Critical couplings of the finite-range well (1 − r³)/r, from Birman–Schwinger traces

In the continuum in three dimensions, H = −∇² − g v(r) (ħ = 1, mass ½), with v(r) = (1 − r³)/r for r < 1 and v = 0 beyond. Bound states with ℓ = 0 appear at couplings g₁ < g₂ < …. Bound the first two from the sums Tₙ = Σⱼ gⱼ⁻ⁿ, then repeat for ℓ = 1 and for ℓ = 2.

Bounds are rounded outwards (lower ones down, upper ones up). Percentages come from the printed numbers.

At zero energy the radial function is f, with f″ + 2f′/r = −g v f and f(0) = 1. It joins 1/r at r = 1 when the Jost function D(g) = f(1) + f′(1) vanishes. In f = Σ(−g)ⁿfₙ, with f₀ = 1, the step from v fₙ to fₙ₊₁ turns r^p into r^(p+2)/((p + 2)(p + 3)). With D = Σ(−g)ⁿdₙ, so that dₙ₊₁ = ∫₀¹ r v fₙ dr:

v f₀ = 1/r − r²
f₁ = r/2 − r⁴/20
d₁ = 1 − 1/4 = 3/4 = 0.75
v f₁ = 1/2 − 11r³/20 + r⁶/20
f₂ = r²/12 − 11r⁵/600 + r⁸/1440
d₂ = 1/4 − 11/100 + 1/160 = 117/800 = 0.14625
v f₂ = r/12 − 61r⁴/600 + 137r⁷/7200 − r¹⁰/1440
f₃ = r³/144 − 61r⁶/25200 + 137r⁹/648000 − r¹²/224640
d₃ = 1/36 − 61/3600 + 137/64800 − 1/17280 = 3341/259200 ≈ 0.01288966
d₄ ≈ 0.0006451208, d₅ ≈ 0.00002079184, d₆ ≈ 4.673645×10⁻⁷

Decimals are shown rounded, and later steps use unrounded values. D is the determinant Π(1 − g/gⱼ) of a positive kernel, so T₁ = d₁, T₂ = d₁T₁ − 2d₂, and so on by Newton's identities:

T₂ = 9/16 − 117/400 = 27/100 = 0.27
T₃ = 81/400 − 351/3200 + 3341/86400 = 71/540 ≈ 0.1314815
T₄ = 71/720 − 3159/80000 + 3341/345600 − 184628009/71547840000 = 5482881/82810000 ≈ 0.06621037
T₅ ≈ 0.03352894, T₆ ≈ 0.01699680

Positivity means Tₙ^(−1/n) < g₁ < Tₙ₋₁/Tₙ. By Bonferroni's inequalities, the first zero of D cut off at order n is a lower bound for odd n and an upper one for even n. A validated node count gives 1.97216524 < g₁ < 1.97216525, and brackets give each printed bound's relative error, from the middle of that interval.

n | Tₙ^(−1/n) | Tₙ₋₁/Tₙ | zero at order n
1 | 1.33 (33%) | none | 1.33 (33%)
2 | 1.924 (2.4%) | 2.78 (41%) | none
3 | 1.9665 (0.29%) | 2.054 (4.1%) | 1.944 (1.4%)
4 | 1.97137 (0.040%) | 1.986 (0.70%) | 1.9742 (0.10%)
5 | 1.97204 (0.0064%) | 1.9748 (0.13%) | 1.972078 (0.0044%)
6 | 1.972144 (0.0011%) | 1.97267 (0.026%) | 1.9721682 (0.00015%)

Four traces also define a 2×2 Ritz problem, (T₁ − gT₂)(T₃ − gT₄) = (T₂ − gT₃)², or g² − 24.01982g + 43.62098 = 0. Its roots G₁ ≈ 1.9791096 and G₂ ≈ 22.041 give g₁ ≤ 1.9792, 2.0 times closer than T₃/T₄, and g₂ ≤ 22.1. Taking G₂⁻⁴ ≈ 4.24×10⁻⁶ out of T₄ raises that trace's bound from 1.971371 to g₁ ≥ 1.971403, which removes 4.0% of its error. Taking G₁⁻² ≈ 0.255306 out of T₂ gives g₂ ≥ 8.24, which is 17% below the node count's g₂ ≈ 9.9246.

For ℓ = 1, the divisor is (p + 2)(p + 5) and D = f(1) + f′(1)/3:
v f₀ = 1/r − r²
f₁ = r/4 − r⁴/28
d₁ = 1/3 − 1/12 = 1/4 = 0.25
v f₁ = 1/4 − 2r³/7 + r⁶/28
f₂ = r²/40 − r⁵/140 + r⁸/2464
d₂ = 1/24 − 2/105 + 1/672 = 27/1120 ≈ 0.02410714
v f₂ = r/40 − 9r⁴/280 + 93r⁷/12320 − r¹⁰/2464
f₃ = r³/720 − r⁶/1680 + 31r⁹/443520 − r¹²/443520
d₃ = 1/360 − 1/560 + 31/110880 − 1/88704 = 559/443520 ≈ 0.001260372
d₄ = 26881/645765120
T₂ = 1/16 − 27/560 = 1/70 ≈ 0.01428571
T₃ = 1/280 − 27/4480 + 559/147840 = 7/5280 ≈ 0.001325758
T₄ = 7/21120 − 27/78400 + 559/1774080 − 26881/161441280 = 2281/16816800 ≈ 0.0001356382
Then g² − (9304680/111913)g + 707.3269 = 0, so 9.266 ≤ g₁ ≤ 9.63 and, from T₃, 17.0 ≤ g₂ ≤ 73.6.

For ℓ = 2, the divisor is (p + 2)(p + 7) and D = f(1) + f′(1)/5:
v f₀ = 1/r − r²
f₁ = r/6 − r⁴/36
d₁ = 1/5 − 1/20 = 3/20 = 0.15
v f₁ = 1/6 − 7r³/36 + r⁶/36
f₂ = r²/84 − 7r⁵/1800 + r⁸/3744
d₂ = 1/60 − 7/900 + 1/1440 = 23/2400 ≈ 0.009583333
v f₂ = r/84 − 199r⁴/12600 + 389r⁷/93600 − r¹⁰/3744
f₃ = r³/2016 − 199r⁶/831600 + 389r⁹/11793600 − r¹²/763776
d₃ = 1/1260 − 199/378000 + 389/4212000 − 1/224640 = 41879/117936000 ≈ 0.0003550994
d₄ ≈ 8.726585×10⁻⁶
T₂ = 9/400 − 23/1200 = 1/300 ≈ 0.003333333
T₃ = 1/2000 − 23/16000 + 41879/39312000 = 157/1228500 ≈ 0.0001277981
T₄ = 157/8190000 − 23/720000 + 41879/786240000 − 467027507/13379446080000 ≈ 5.583840×10⁻⁶
Then g² − 180.4838g + 3533.797 = 0, so 20.57 ≤ g₁ ≤ 22.4 and, from T₃, 29.6 ≤ g₂ ≤ 159.

In these two cases node counts give g₁ ≈ 9.3294 and 20.967, and g₂ ≈ 23.463 and 41.226, so g₂/g₁ goes from 5.03 to 2.51 and 1.97. Bargmann's 1/T₁ now falls short of g₁ by 57% and 68%, and T₂^(−1/2) by 10% and 17%. These intervals don't order the second ℓ = 0 level and the first ℓ = 2 level, which the node count puts at g ≈ 9.9246 and 20.967.